Proving Temple's hypothesis for ¹Σ⁺, ³Σ⁺ and ³Π in Be₂H⁷⁺ (line with spacings R and 2R, R = 0.8 bohr)

Two electrons move in the continuum around fixed nuclei: Be(1), H and Be(2) lie on a line in that order, with spacings R and 2R, where R = 0.8. In atomic units Ĥ = h₁ + h₂ + 1/r₁₂, with h = −∇²/2 − 4/r_Be(1) − 1/r_H − 4/r_Be(2). Energies omit the nuclear repulsion, 4/0.8 + 4/1.6 + 16/2.4 ≈ 14.167. The point group is C∞v, of whose rotations about the z axis only multiples of 45° are used to sort the states. In each of the sectors ¹Σ⁺ (totally symmetric), ³Σ⁺ and ³Π (transforming like x), the levels are E₀ ≤ E₁ ≤ …, with each multiplet counted once. How much repulsion must a bound on E₁ keep for Temple's inequality to bound E₀?

Bounds are rounded outwards (lower ones and ρ down, upper ones up). Gaps and widths come from the printed numbers, and the gaps are rounded up.

For a normalized ψ of K symmetrized correlated Gaussians, λ = ⟨Ĥ⟩ is an upper bound and r = (Ĥ − λ)ψ is the residual. If λ < ρ ≤ E₁, then (Ĥ − E₀)(Ĥ − ρ) ≥ 0, which gives Temple's E₀ ≥ λ − ‖r‖²/(ρ − λ). Even with half its kinetic energy, h is certified to stay above −23. So with T the electrons' kinetic energy and any s > 0, Ĥ + c ≥ (T + s)/2 for c = 46 + s/2. Dividing the product by Ĥ + c discounts the residual's short wavelengths, and gives the weighted bound E₀ ≥ λ − μ(ρ + c)/(ρ − λ) for a certified μ ≥ 2⟨r|(T + s)⁻¹|r⟩. Both norms are rounded up far enough to cover the rounding of λ.

The states of h below −2.52 are counted by the eigenvalues above 1 of its Birman–Schwinger kernel. Expanding that in 1518 Sturmians, with a bound on the rest, shows that eigenvalue number 18 is at most 0.965, so there are only 17: 7×σ + 4×π + δ. Gaussian orbitals |i⟩ approximate those, and 4×σ + 2×π more, marked °, allow for correlation. Bounds on their residuals prove h ≥ Σ eᵢ|i⟩⟨i| − 2.52(1 − P), where P projects on all 25. These are the main ones used below, with their radius about the centre of charge, their mean inverse distance from each kind of centre (which shows where they sit) and their e:

orbital | √⟨r²⟩ | ⟨1/r_Be(1)⟩ | ⟨1/r_H⟩ | ⟨1/r_Be(2)⟩ | e
1σ | 1.20 | 3.97 | 1.32 | 0.43 | −10.965
2σ | 1.30 | 0.42 | 0.63 | 3.99 | −10.306
3σ | 0.920 | 1.13 | 1.73 | 0.76 | −5.932
1π | 1.40 | 0.94 | 0.94 | 0.58 | −4.659
4σ | 1.8 | 0.98 | 0.93 | 0.59 | −4.079
2π | 1.6 | 0.65 | 0.67 | 0.92 | −4.066
5σ | 1.6 | 0.89 | 0.82 | 0.87 | −3.826
3π | 1.9 | 0.64 | 0.64 | 0.63 | −2.865
4π | 2.6 | 0.50 | 0.53 | 0.41 | −2.607
11σ° | 1.5 | 1.88 | 1.09 | 2.15 | −0.683

Without repulsion a configuration has its bare energy, the sum of its e. A state with an electron outside P is only known to lie above −10.965 − 2.52 = −13.485, a ceiling on every bound from these orbitals. Bazley's projection restores part of the repulsion: by Cauchy–Schwarz, 1/r₁₂ is at least the operator that is (Q r₁₂ Q)⁻¹ on a set Q of configurations and 0 elsewhere, so that replacement lowers every level. A bound is set either by an eigenvalue of the matrix inside Q or by something left outside. Q starts from the lowest two configurations. Each later step adds the lowest one outside if that holds the bound down, and otherwise the one that gains most at that step. The first few give a certificate: with their bare energies D on a diagonal and a rounded matrix M ≥ Q r₁₂ Q, completing squares in D + M⁻¹ − x leaves as many negative ones as there are eigenvalues below x. That is done with the exact M⁻¹ and shown rounded, without terms under 0.0005, and rounding M and x can leave it a little below the table's row for the same configurations. The conclusions use each table's last row, and not these short certificates. Each table also shows how far below λ the two bounds on E₀ fall with that ρ, rounded up.

¹Σ⁺ has 11·12/2 (σ⊗σ) + 6·7/2 (π⊗π) + 1·2/2 (δ⊗δ) = 88 configurations. With K = 256 (25 s), λ = −20.8341157, ‖r‖² = 1.19, s = 10, c = 51 and μ = 2.36×10⁻⁶.

added to Q | its bare energy | ρ set by | ρ | ρ − λ | Temple gap | weighted gap
nothing |  | 1σ 2σ | −21.271 | −0.4368843 | no bound | no bound
(1σ)² | −10.965 − 10.965 = −21.930 | (2σ)² | −20.612 | 0.2221157 | 5.36 | 0.0003229
1σ 2σ | −10.965 − 10.306 = −21.271 | (2σ)² | −20.612 | 0.2221157 | 5.36 | 0.0003229
(2σ)² | −10.306 − 10.306 = −20.612 | Q's matrix | −20.114 | 0.7201157 | 1.66 | 0.0001013
1σ 3σ | −10.965 − 5.932 = −16.897 | Q's matrix | −20.084 | 0.7501157 | 1.59 | 0.0000973
1σ 5σ | −10.965 − 3.826 = −14.791 | Q's matrix | −20.057 | 0.7771157 | 1.54 | 0.0000940
1σ 11σ° | −10.965 − 0.683 = −11.648 | Q's matrix | −20.040 | 0.7941157 | 1.50 | 0.0000921
all 88 |  | Q's matrix | −19.833 | 1.0011157 | 1.19 | 0.0000735

In this order it takes one configuration to lift ρ above λ. For the first three, with x = −20.118:

rows of M | rows of M⁻¹, to four decimals | diagonal of D + M⁻¹ − x
0.553  −0.048  0.001 | 1.8115  0.0364  0.0001 | −0.0005
−0.048  2.388  −0.051 | 0.0364  0.4203  0.0388 | −0.7327
0.001  −0.051  0.552 | 0.0001  0.0388  1.8152 | 1.3212

The quadratic form is about 1.321(v₃ + 0.029v₂)² − 0.734(v₂ − 0.050v₁)² + 0.0013v₁². Outside Q nothing is below 1σ 3σ at −16.897, so E₁ ≥ −20.118, against the table's −20.114.

³Σ⁺ has 11·10/2 (σ⊗σ) + 6·5/2 (π⊗π) = 70 configurations. With K = 256 (29 s), λ = −20.8336246, ‖r‖² = 1.17, s = 10, c = 51 and μ = 1.70×10⁻⁶.

added to Q | its bare energy | ρ set by | ρ | ρ − λ | Temple gap | weighted gap
nothing |  | 1σ 3σ | −16.897 | 3.9366246 | 0.298 | 0.0000148
1σ 2σ | −10.965 − 10.306 = −21.271 | 1σ 3σ | −16.897 | 3.9366246 | 0.298 | 0.0000148
1σ 3σ | −10.965 − 5.932 = −16.897 | 2σ 3σ | −16.238 | 4.5956246 | 0.255 | 0.0000129
2σ 3σ | −10.306 − 5.932 = −16.238 | Q's matrix | −16.120 | 4.7136246 | 0.249 | 0.0000126
1σ 4σ | −10.965 − 4.079 = −15.044 | Q's matrix | −16.102 | 4.7316246 | 0.248 | 0.0000126
1σ 5σ | −10.965 − 3.826 = −14.791 | Q's matrix | −16.085 | 4.7486246 | 0.247 | 0.0000125
3σ 4σ | −5.932 − 4.079 = −10.011 | Q's matrix | −16.077 | 4.7566246 | 0.246 | 0.0000125
all 70 |  | Q's matrix | −16.042 | 4.7916246 | 0.245 | 0.0000125

Dropping the repulsion already gives ρ > λ. For the first three, with x = −16.121:

rows of M | rows of M⁻¹, to four decimals | diagonal of D + M⁻¹ − x
2.391  −0.099  −0.167 | 0.4226  0.0324  0.0429 | −4.7274
−0.099  1.292  0.000 | 0.0324  0.7765  0.0033 | 0.0005
−0.167  0.000  1.646 | 0.0429  0.0033  0.6119 | 0.4949

The quadratic form is about −4.727(v₁ − 0.007v₂ − 0.009v₃)² + 0.495(v₃ + 0.007v₂)² + 0.0007v₂². Outside Q nothing is below 1σ 4σ at −15.044, so E₁ ≥ −16.121, against the table's −16.120.

³Π has 11·6 (σ⊗π) + 6·1 (π⊗δ) = 72 configurations. With K = 256 (39 s), λ = −14.89736, ‖r‖² = 1.68, s = 10, c = 51 and μ = 7.91×10⁻⁵. This ψ also reaches ³Φ, which Bazley's bound puts above −13.485.

added to Q | its bare energy | ρ set by | ρ | ρ − λ | Temple gap | weighted gap
nothing |  | 1σ 2π | −15.031 | −0.13364 | no bound | no bound
1σ 1π | −10.965 − 4.659 = −15.624 | 2σ 1π | −14.965 | −0.06764 | no bound | no bound
1σ 2π | −10.965 − 4.066 = −15.031 | Q's matrix | −14.944 | −0.04664 | no bound | no bound
2σ 1π | −10.306 − 4.659 = −14.965 | Q's matrix | −14.482 | 0.41536 | 4.05 | 0.00696
2σ 2π | −10.306 − 4.066 = −14.372 | Q's matrix | −14.477 | 0.42036 | 4.00 | 0.00688
2σ 4π | −10.306 − 2.607 = −12.913 | Q's matrix | −14.472 | 0.42536 | 3.95 | 0.00680
2σ 3π | −10.306 − 2.865 = −13.171 | Q's matrix | −14.470 | 0.42736 | 3.94 | 0.00677
all 72 |  | Q's matrix | −14.461 | 0.43636 | 3.86 | 0.00663

In this order it takes three configurations to lift ρ above λ. For the first three, with x = −14.483:

rows of M | rows of M⁻¹, to four decimals | diagonal of D + M⁻¹ − x
1.446  −0.489  −0.017 | 0.7502  0.1732  0.0068 | −0.3908
−0.489  2.118  −0.007 | 0.1732  0.5121  0.0032 | −0.0359
−0.017  −0.007  2.068 | 0.0068  0.0032  0.4836 | 0.0016

The quadratic form is about −0.391(v₁ − 0.443v₂ − 0.017v₃)² + 0.0409(v₂ + 0.150v₃)² + 0.0008v₃². Outside Q nothing is below 2σ 2π at −14.372, so E₁ ≥ −14.483, against the table's −14.482.

Below, E₀ is enclosed by λ and the smallest gap. Separate Ritz calculations bound E₁ from above. The width of E₀'s enclosure is given relative to the ionization energy (the ion's ground energy, from a separate trial function, less this level's upper bound: −10.958 + 20.834 = 9.876 for ¹Σ⁺, −10.958 + 20.833 = 9.875 for ³Σ⁺, −10.958 + 14.897 = 3.939 for ³Π).

sector | leading configurations of E₀ → E₁ (uncertified) | E₀ | width | E₁ | E₁ − E₀
¹Σ⁺ | 1σ 2σ (over 99%) → (1σ)² (98%) | [−20.8341892, −20.8341157] | 0.00074% | [−19.833, −19.576] | [1.001, 1.259]
³Σ⁺ | 1σ 2σ (over 99%) → 1σ 3σ (98%) | [−20.8336371, −20.8336246] | 0.00013% | [−16.042, −16.014] | [4.791, 4.820]
³Π | 1σ 1π (79%) → 2σ 1π (94%) | [−14.90399, −14.89736] | 0.17% | [−14.461, −14.450] | [0.436, 0.454]

The second Ritz value of ψ's Gaussians, −15.986 in ³Σ⁺ and −14.349 in ³Π, is above E₁ and would be a false ρ. The lowest triplet is ³Σ⁺, as the same methods give ³Π ≥ −14.90399 and at least −13.485 in every other sector.